Lower bounds from smaller clusters, for charges (+2, −2, +3, −2) of masses (10, 10, 3, 1)

Four point charges move in continuous three-dimensional space, with H = Σ pᵢ²/2mᵢ + Σᵢ<ⱼ qᵢqⱼ/rᵢⱼ and ħ = 1. Particles 1 to 4 have charges +2, −2, +3, −2 and masses 10, 10, 3, 1. E is the bottom of the spectrum, at zero total momentum. Labels such as 12 name groups of particles. Bound E by splitting H.

Bounds are rounded outwards (lower ones down, upper ones up). Gaps, and percentages of them, come from the printed numbers.

If H is split into pieces, E is at least the sum of their ground energies. An attraction −g/r with kinetic energy νk²/2, where the momentum k is conjugate to the separation, has the ground energy −g²/(2ν). An isolated pair has ν = 1/mᵢ + 1/mⱼ:
attracting pairs | g | ν | energy alone
12 | 4 | 0.2 | −40
14 | 4 | 1.1 | −80/11
23 | 6 | 13/30 | −41.54
34 | 6 | 4/3 | −13.5

Drop the repulsions (13, 24) and divide each particle's kinetic energy equally among its attractions. Rounded down, the pairs get ν₁₂ = 0.1; ν₁₄ = 0.55; ν₂₃ = 0.2166; ν₃₄ = 2/3, so E ≥ −½[16/0.1 + 16/0.55 + 36/0.2166 + 36/(2/3)] ≥ −204.65. Better, particle 1 gives all to 12; 2 gives all to 12; 3 gives all to 23; 4 gives 0.4 to 14 and 0.6 to 34. Then ν₁₂ = 0.2; ν₁₄ = 0.4; ν₂₃ = 1/3; ν₃₄ = 0.6, and E ≥ −½[16/0.2 + 16/0.4 + 36/(1/3) + 36/0.6] = −144.00.

At zero total momentum p₁ can be eliminated, and any combination Σcₙpₙ with cⱼ − cᵢ = 1 (and c₁ = 0) is conjugate to the separation of i and j. A semidefinite program picks
k₁₂ = p₂ + 0.73p₃ + 0.51p₄, ν₁₂ = 0.1887
k₁₄ = 0.07p₂ + 0.13p₃ + p₄, ν₁₄ = 0.507
k₂₃ = −0.14p₂ + 0.86p₃ + 0.24p₄, ν₂₃ = 0.396
k₃₄ = −0.03p₂ − 0.19p₃ + 0.81p₄, ν₃₄ = 0.785
To three decimals, Σνk² is 0.2p₂² + 0.43p₃² + 1.094p₄² + 0.198p₂·p₃ + 0.199p₂·p₄ + 0.194p₃·p₄, and twice the kinetic energy is 0.2p₂² + 0.433p₃² + 1.1p₄² + 0.2p₂·p₃ + 0.2p₂·p₄ + 0.2p₃·p₄. Unrounded, the latter minus the former is positive semidefinite. So E ≥ −½[16/0.1887 + 16/0.507 + 36/0.396 + 36/0.785] ≥ −126.56.

A triple can also keep part of a repulsion. Each takes a positive part of the kinetic form, which fixes its three ν (rounded here, with their shares of the isolated values; the rest of each is spent in triples that lack that pair). Its energy is at least inf (hφ)/φ for its Hamiltonian h and any φ > 0 (Barta). Here log φ is a polynomial of 255 terms in compactified distances, and Bernstein expansions verify the infimum. With optimized shares:
124: potential −0.64/r₁₂ − 1.6/r₁₄ + 1.4/r₂₄, with ν₁₂ = 0.03463 (17%), ν₁₄ = 0.20503 (19%), ν₂₄ = 0.08507 (7.7%). Its pair 14 alone would have −6.243, and the triple is above −6.306.
123: potential −3.36/r₁₂ − 4.38/r₂₃ + 4.26/r₁₃, with ν₁₂ = 0.1651 (83%), ν₂₃ = 0.2779 (64%), ν₁₃ = 0.2205 (51%). Its pair 23 alone would have −34.52, and the triple is above −34.890.
234: potential −1.62/r₂₃ − 3.18/r₃₄ + 2.6/r₂₄, with ν₂₃ = 0.1535 (35%), ν₃₄ = 0.5156 (39%), ν₂₄ = 0.1482 (13%). Its pair 34 alone would have −9.806, and the triple is above −9.887.
134: potential −2.4/r₁₄ − 2.82/r₃₄ + 1.74/r₁₃, with ν₁₄ = 0.6896 (63%), ν₃₄ = 0.7126 (53%), ν₁₃ = 0.0002 (0.046%). Its pair 34 alone would have −5.580, and the triple is above −7.900.
So E ≥ −6.306 − 34.890 − 9.887 − 7.900 ≥ −58.99.

From above, the separately calculated fragments 12 + 34 give E ≤ −53.50, which 200 correlated Gaussians don't improve. Relative to that energy:
pieces | E ≥ | gap | seconds
pairs, equal shares | −204.65 | 283% | –
pairs, tuned shares | −144.00 | 169% | –
pairs, mixed momenta | −126.56 | 137% | 0.03
triples | −58.99 | 10% | 87
Thus −58.99 ≤ E ≤ −53.50, from the row for triples. Triples close 92% of the gap that pairs leave.

The rest is uncertified. The triples' own trial energies add up to −58.32, so up to about 12% of their gap comes from bounding them, and the rest from the splitting. With the repulsions dropped, the best triples would give about −124. The last column is the loss, relative to |E|, of the best splitting without that triple and its copies.
triple | loss without it
124 | 4.8%
123 | 57%
234 | 15%
134 | 14%